A Schur complement for the spin-1/2 XXZ model on a triangle with three tails

The bonds ⟨ij⟩ are 1–2, 1–3, 1–4, 2–3, 2–5, 3–6. H = Σ J [Δ SᵢᶻSⱼᶻ − SᵢˣSⱼˣ − SᵢʸSⱼʸ], in the sector whose total Sᶻ is N below its maximum. Enclose the lowest eigenvalue E₀ for
  (a) N = 2; J = 4; Δ = 1/2
  (b) N = 2; J = 4; Δ = 3
  (c) N = 2; J = 4; Δ = 4
  (d) N = 2; J = 4; Δ = −1/2

Bounds, including intermediate ones, are rounded outwards (lower ones down, upper ones up). Percentages come from the rounded numbers as printed.

(a) No off-diagonal element is positive, so by Perron–Frobenius some ground state is nonnegative and has every symmetry. Up to the site permutations (1 2 3)(4 5 6) and (1 2)(4 5), the amplitudes (with their weights) are ψ₁ on ↓↓↑↑↑↑ (3), ψ₂ on ↓↑↑↓↑↑ (3), ψ₃ on ↓↑↑↑↓↑ (6), ψ₄ on ↑↑↑↓↓↑ (3). The weight w counts the configurations that share an amplitude. H is symmetric for the squared norm Σ wψ², and ⟨H⟩ = Σ wψ(Hψ)/Σ wψ². On the amplitudes, H acts as
  (Hψ)₁ = −5ψ₁ − 4ψ₃
  (Hψ)₂ = ψ₂ − 4ψ₃
  (Hψ)₃ = −2ψ₁ − 2ψ₂ − 3ψ₃ − 2ψ₄
  (Hψ)₄ = −4ψ₃ + ψ₄

Single out ψ₁, which has the lowest diagonal entry. Call its index a, and write Hₐₖ for the coefficient of ψₖ in (Hψ)ₐ. The block Q of the other amplitudes has no positive off-diagonal element. So for any positive vector u, it exceeds the diagonal matrix of the ratios dₖ = (Qu)ₖ/uₖ by a sum of squares. Eliminating those amplitudes then proves H ≥ E, if E is below every dₖ and Σₖ HₐₖHₖₐ/(dₖ − E) ≤ Hₐₐ − E. With u = (1, …, 1) the ratios are −3, −7, −3, and E = −9.05 passes:
  8/(−7 + 9.05) ≤ 3.9025 ≤ −5 + 9.05 = 4.05.

With u = (1, 2, 1) the ratios are −7, −5, −7, and E = −7.83 passes:
  8/(−5 + 7.83) ≤ 2.8269 ≤ −5 + 7.83 = 2.83.

For an upper bound, ψ = (10, 3, 7, 3) has Hψ = (−78, −25, −53, −25) and ⟨H⟩ = (−2340 − 225 − 2226 − 225)/(300 + 27 + 294 + 27) = −209/27 ≤ −7.7407. Second-order perturbation theory, Hₐₐ − Σₖ HₐₖHₖₐ/(Hₖₖ − Hₐₐ), gives −5 − 4 = −9, provably too low.

Hence −7.83 ≤ E₀ ≤ −7.7407, a gap of 1.3% of the trial energy's depth below the best unsymmetrized configuration (at −1). Numerically (uncertified) E₀ ≈ −7.7446, so the lower bound has 96% of the slack.

(b) Now
  (Hψ)₁ = −10ψ₁ − 4ψ₃
  (Hψ)₂ = 6ψ₂ − 4ψ₃
  (Hψ)₃ = −2ψ₁ − 2ψ₂ − 8ψ₃ − 2ψ₄
  (Hψ)₄ = −4ψ₃ + 6ψ₄

Single out ψ₁. With u = (1, …, 1) the ratios are 2, −12, 2, and E = −14.03 passes:
  8/(−12 + 14.03) ≤ 3.9409 ≤ −10 + 14.03 = 4.03.

With u = (1, 4, 1) the ratios are −10, −9, −10, and E = −12.38 passes:
  8/(−9 + 12.38) ≤ 2.3669 ≤ −10 + 12.38 = 2.38.

For an upper bound, ψ = (9, 1, 5, 1) has Hψ = (−110, −14, −62, −14) and ⟨H⟩ = (−2970 − 42 − 1860 − 42)/(243 + 3 + 150 + 3) = −234/19 ≤ −12.3157. Second-order perturbation theory gives −10 − 4 = −14, provably too low.

Hence −12.38 ≤ E₀ ≤ −12.3157, a gap of 1.0% of the trial energy's depth below the best unsymmetrized configuration (at −6). Numerically E₀ ≈ −12.3206, so the lower bound has 92% of the slack.

(c) Now
  (Hψ)₁ = −12ψ₁ − 4ψ₃
  (Hψ)₂ = 8ψ₂ − 4ψ₃
  (Hψ)₃ = −2ψ₁ − 2ψ₂ − 10ψ₃ − 2ψ₄
  (Hψ)₄ = −4ψ₃ + 8ψ₄

Single out ψ₁. With u = (1, …, 1) the ratios are 4, −14, 4, and E = −16.06 passes:
  8/(−14 + 16.06) ≤ 3.8835 ≤ −12 + 16.06 = 4.06.

With u = (1, 5, 1) the ratios are −12, −54/5, −12, and E = −14.3 passes:
  8/(−54/5 + 14.3) ≤ 2.2858 ≤ −12 + 14.3 = 2.3.

For an upper bound, ψ = (9, 1, 5, 1) has Hψ = (−128, −12, −72, −12) and ⟨H⟩ = (−3456 − 36 − 2160 − 36)/(243 + 3 + 150 + 3) = −1896/133 ≤ −14.2556. Second-order perturbation theory gives −12 − 4 = −16, provably too low.

Hence −14.3 ≤ E₀ ≤ −14.2556, a gap of 0.71% of the trial energy's depth below the best unsymmetrized configuration (at −8). Numerically E₀ ≈ −14.2595, so the lower bound has 91% of the slack.

(d) Now
  (Hψ)₁ = −3ψ₁ − 4ψ₃
  (Hψ)₂ = −ψ₂ − 4ψ₃
  (Hψ)₃ = −2ψ₁ − 2ψ₂ − ψ₃ − 2ψ₄
  (Hψ)₄ = −4ψ₃ − ψ₄

Single out ψ₁. With u = (1, …, 1) the ratios are −5, −5, −5, and E = −7.07 passes:
  8/(−5 + 7.07) ≤ 3.8648 ≤ −3 + 7.07 = 4.07.

With u = (3, 4, 3) the ratios are −19/3, −4, −19/3, and E = −6.38 passes:
  8/(−4 + 6.38) ≤ 3.3614 ≤ −3 + 6.38 = 3.38.

For an upper bound, ψ = (5, 3, 4, 3) has Hψ = (−31, −19, −26, −19) and ⟨H⟩ = (−465 − 171 − 624 − 171)/(75 + 27 + 96 + 27) = −6.36. Second-order perturbation theory gives −3 − 4 = −7, provably too low.

Hence −6.38 ≤ E₀ ≤ −6.36, a gap of 0.37% of the trial energy's depth below the best unsymmetrized configuration (at −1). Numerically E₀ ≈ −6.3627, so the lower bound has 87% of the slack.